Bottom of the lowest band, from local energies, in a hexagonal lattice with space group P6/mmm

A particle in the infinite continuum has H = −∇² + V, where

V = 0.5 C₁ + 0.4 C₂
C₁ = cos z
C₂ = [cos x + cos y + cos(x − y)] cos z

The coordinates are the phases bᵢ·r of the cell's reciprocal basis, so ∇² = ∂x² + ∂x∂y + ∂y² + 0.5∂z², with energies in units of ħ²b₁²/2m. Reciprocal vectors G = (h, j, l) have integer entries, and |G|² = h² + hj + j² + 0.5l². Bound the least energy E₀, which is measured from V's mean.

Bounds are rounded outwards (lower ones down, upper ones up). Percentages come from the printed numbers.

Term by term, V ≥ v = −(0.5×1 + 0.4×3) = −1.7. To improve on E₀ ≥ −1.7, write H = (∇ + ∇S)†·(∇ + ∇S) + ε, with S real and periodic. Here ε = V + ∇²S − |∇S|² is the local energy of exp(−S). The first term is nonnegative and annihilates exp(−S), so min ε ≤ E₀ ≤ max ε (Barta).

Build S from C₁ and C₂. Each symmetrized wave C below has −∇²C = tC, so its coefficient in ∇Cᵢ·∇Cⱼ is that in CᵢCⱼ times (tᵢ + tⱼ − t)/2.

wave | t | size at most
C₁ | 0.5 | 1
C₂ | 1.5 | 3
C₃ = cos x + cos y + cos(x − y) | 1 | 3
C₄ = cos 2z | 2 | 1
C₅ = cos(2x − y) + cos(x − 2y) + cos(x + y) | 3 | 3
C₆ = [cos x + cos y + cos(x − y)] cos 2z | 3 | 3
C₇ = cos 2x + cos 2y + cos(2x − 2y) | 4 | 3
C₈ = [cos(2x − y) + cos(x − 2y) + cos(x + y)] cos 2z | 5 | 3
C₉ = [cos 2x + cos 2y + cos(2x − 2y)] cos 2z | 6 | 3

C₁² = 1/2 + (1/2) C₄, so |∇C₁|² = 1/4 − (1/4) C₄
C₁C₂ = (1/2) C₃ + (1/2) C₆, so ∇C₁·∇C₂ = (1/4) C₃ − (1/4) C₆
C₂² = 3/4 + (1/2) C₃ + (3/4) C₄ + (1/2) C₅ + (1/2) C₆ + (1/4) C₇ + (1/2) C₈ + (1/4) C₉, so |∇C₂|² = 9/8 + (1/2) C₃ + (3/8) C₄ − (1/8) C₇ − (1/2) C₈ − (3/8) C₉

For S = s₁C₁ + s₂C₂, ε has mean −0.25 s₁² − 1.125 s₂², and its terms include C₁ times 0.5 − 0.5 s₁ and C₂ times 0.4 − 1.5 s₂.

The coefficients 1 and 4/15 would make ∇²S cancel V. Tuned for a term-by-term estimate, S = 0.26 C₂ gives
ε = −0.07605 + 0.5 C₁ + 0.01 C₂ − 0.0338 C₃ − 0.02535 C₄ + 0.00845 C₇ + 0.0338 C₈ + 0.02535 C₉.
The waves add up to at most 0.8596 in size, so E₀ ≥ −0.936.

Tuned for the true minimum, S = 0.24 C₁ + 0.25 C₂ gives
ε = −0.0847125 + 0.38 C₁ + 0.025 C₂ − 0.06125 C₃ − 0.0090375 C₄ + 0.03 C₆ + 0.0078125 C₇ + 0.03125 C₈ + 0.0234375 C₉.
At (0, π/2, π), ε ≈ −0.593, and subdivision proves −0.600 ≤ ε ≤ 0.46 everywhere.

Since min ε is concave in S, it can be maximized numerically, and then proved by subdivision. The listed waves join S in order of their terms' sizes in the last ε above. The shortfall is measured from the upper end of −0.34047 ≤ E₀ ≤ −0.34046, which Ritz's method and a Schur complement give in 895 fully symmetric functions (the ground state is positive, so it has that symmetry).

waves in S | rounded coefficients of C₁, C₂ | E₀ ≥ | relative shortfall | time
C₁ and C₂ | 0.24, 0.25 | −0.599 | 76% | 44 ms
+ C₃, C₈ | 0.59, 0.17 | −0.468 | 37% | 0.6 s
+ C₆, C₇, C₉ | 0.76, 0.19 | −0.407 | 20% | 1.9 s
+ C₄, C₅ | 0.79, 0.19 | −0.386 | 13% | 0.4 s
+ 9 more from the previous row's ε | 0.90, 0.21 | −0.3502 | 2.9% | 0.8 s
+ 18 more from the previous row's ε | 0.95, 0.22 | −0.3427 | 0.66% | 1.8 s

Second-order perturbation theory gives −0.5²×(1/2)/0.5 − 0.4²×(3/4)/1.5 ≈ −0.3300, which is provably too high, by about 3.1% of |E₀|.

Scale V by λ, and compare the first row's bound and relative shortfall with those of the Schur complement on the 4 functions of least t, which lowers λV among the rest to a floor proved afresh for each λ. Barta's bounds use the unrounded coefficients.

λ | E₀ at most | floor of λV | rounded coefficients in S | Barta | Schur
0.25 | −0.020722 | −0.425 | 0.14, 0.071 | −0.0678 (227%) | −0.020767 (0.22%)
1 | −0.34046 | −1.7 | 0.24, 0.25 | −0.599 (76%) | −0.401 (18%)
4 | −3.58 | −6.8 | 0.42, 0.64 | −4.00 (12%) | −5.73 (60%)
16 | −20.48 | −27.2 | 0.83, 1.4 | −20.92 (2.1%) | −29.6 (45%)

Barta's bound is the higher only at λ = 4 and 16.